The order of the low levels of two electrons on charges 1/2, 1 and 1/2 (isosceles triangle with apex angle 90°, R = 4 bohr)

Two electrons move in the continuum around fixed point charges: X(1) and X(3) are each a distance R from X(2), at an angle of 90°, where R = 4. In atomic units Ĥ = h₁ + h₂ + 1/r₁₂, with h = −∇²/2 − (1/2)/r_X(1) − 1/r_X(2) − (1/2)/r_X(3). Energies omit the Coulomb energy among the centres, 2·(1/2)/4 + (1/4)/5.657 ≈ 0.294. The point group is C2v, with X(1) at (0, 2.83, −1.41), X(2) at (0, 0, 1.41) and X(3) at (0, −2.83, −1.41). Levels are numbered 1¹A₁, 2¹A₁, … in each sector. How much of their order can be proved?

Bounds are rounded outwards (lower ones down, upper ones up). Gaps come from the printed numbers.

The states of h below −0.09 are counted by the eigenvalues above 1 of its Birman–Schwinger kernel. Expanding that in 1518 Sturmians, with a bound on the rest, shows that eigenvalue number 31 is at most 0.979, so there are only 30: 13×a₁ + 7×b₂ + 7×b₁ + 3×a₂. Gaussian orbitals |i⟩ approximate those, and b₂ + 3×a₁ + 2×b₁ + a₂ more allow for correlation. Bounds on their residuals prove h ≥ Σ eᵢ|i⟩⟨i| − 0.09(1 − P), where P projects on all 37. These are the main ones used below, with their radius about the centre of charge, their mean inverse distance from each kind of centre (which shows where they sit) and their e:

orbital | √⟨r²⟩ | ⟨1/r_X(1)⟩ | ⟨1/r_X(2)⟩ | e
1a₁ | 2.14 | 0.26 | 0.98 | −0.7555
2a₁ | 3.59 | 0.38 | 0.35 | −0.4395
1b₂ | 3.81 | 0.39 | 0.28 | −0.4216
1b₁ | 4.18 | 0.22 | 0.30 | −0.3278

Without repulsion a configuration has its bare energy, the sum of its e. A state with an electron outside P is only known to lie above −0.7555 − 0.09 = −0.8455, a ceiling on every bound from these orbitals. Bazley's projection restores part of the repulsion: by Cauchy–Schwarz, 1/r₁₂ is at least the operator that is (Q r₁₂ Q)⁻¹ on a set Q of configurations and 0 elsewhere, so that replacement lowers every level. Here Q holds all 1369 products, and the true Ĥ in the same space gives upper bounds (21 s). Each gap is relative to the level's distance below the one-electron ion at −0.755.

level | leading configuration (uncertified) | its bare energy | lower | upper | gap
1¹A₁ | (1a₁)² 64% | −0.7555 − 0.7555 = −1.5110 | −1.063 | −1.049 | 4.8%
1³A₁ | 1a₁ 2a₁ 91% | −0.7555 − 0.4395 = −1.1950 | −0.962 | −0.957 | 2.5%
1³B₂ | 1a₁ 1b₂ 91% | −0.7555 − 0.4216 = −1.1771 | −0.946 | −0.940 | 3.2%
1¹B₂ | 1a₁ 1b₂ 82% | −0.7555 − 0.4216 = −1.1771 | −0.929 | −0.922 | 4.2%
2¹A₁ | 1a₁ 2a₁ 42% | −0.7555 − 0.4395 = −1.1950 | −0.901 | −0.888 | 9.8%
1³B₁ | 1a₁ 1b₁ 69% | −0.7555 − 0.3278 = −1.0833 | −0.863 | −0.860 | 2.9%
1¹B₁ | 1a₁ 1b₁ 54% | −0.7555 − 0.3278 = −1.0833 | −0.854 | −0.851 | 3.1%

The same calculation puts every other level at −0.847 or above, so exactly 4·1 + 3·3 = 13 states lie lower, counting each level's spin and spatial degeneracy. The proved order is 1¹A₁ < 1³A₁ < 1³B₂ < 1¹B₂ < 2¹A₁ < 1³B₁ < 1¹B₁.

Separate Temple–Lehmann bounds with correlated Gaussians narrow 1¹A₁ to [−1.05199210, −1.05198634], 1³A₁ to [−0.9581117, −0.9580965], 1³B₂ to [−0.9422495, −0.9422385] and 2¹A₁ to [−0.89103, −0.89080].

Where one configuration makes up at least half of both a triplet and a singlet of the same symmetry, the best of these enclosures test Hund's rule. The means are those of the pure configuration in each spin:

configuration | levels | ⟨r₁₂⟩ | ⟨1/r₁₂⟩ | singlet − triplet | lower level
1a₁ 1b₂ | 1³B₂, 1¹B₂ | 4.43, 4.06 | 0.258, 0.306 | [0.0132385, 0.0202495] | triplet
1a₁ 1b₁ | 1³B₁, 1¹B₁ | 4.42, 4.05 | 0.267, 0.320 | [0.006, 0.012] | triplet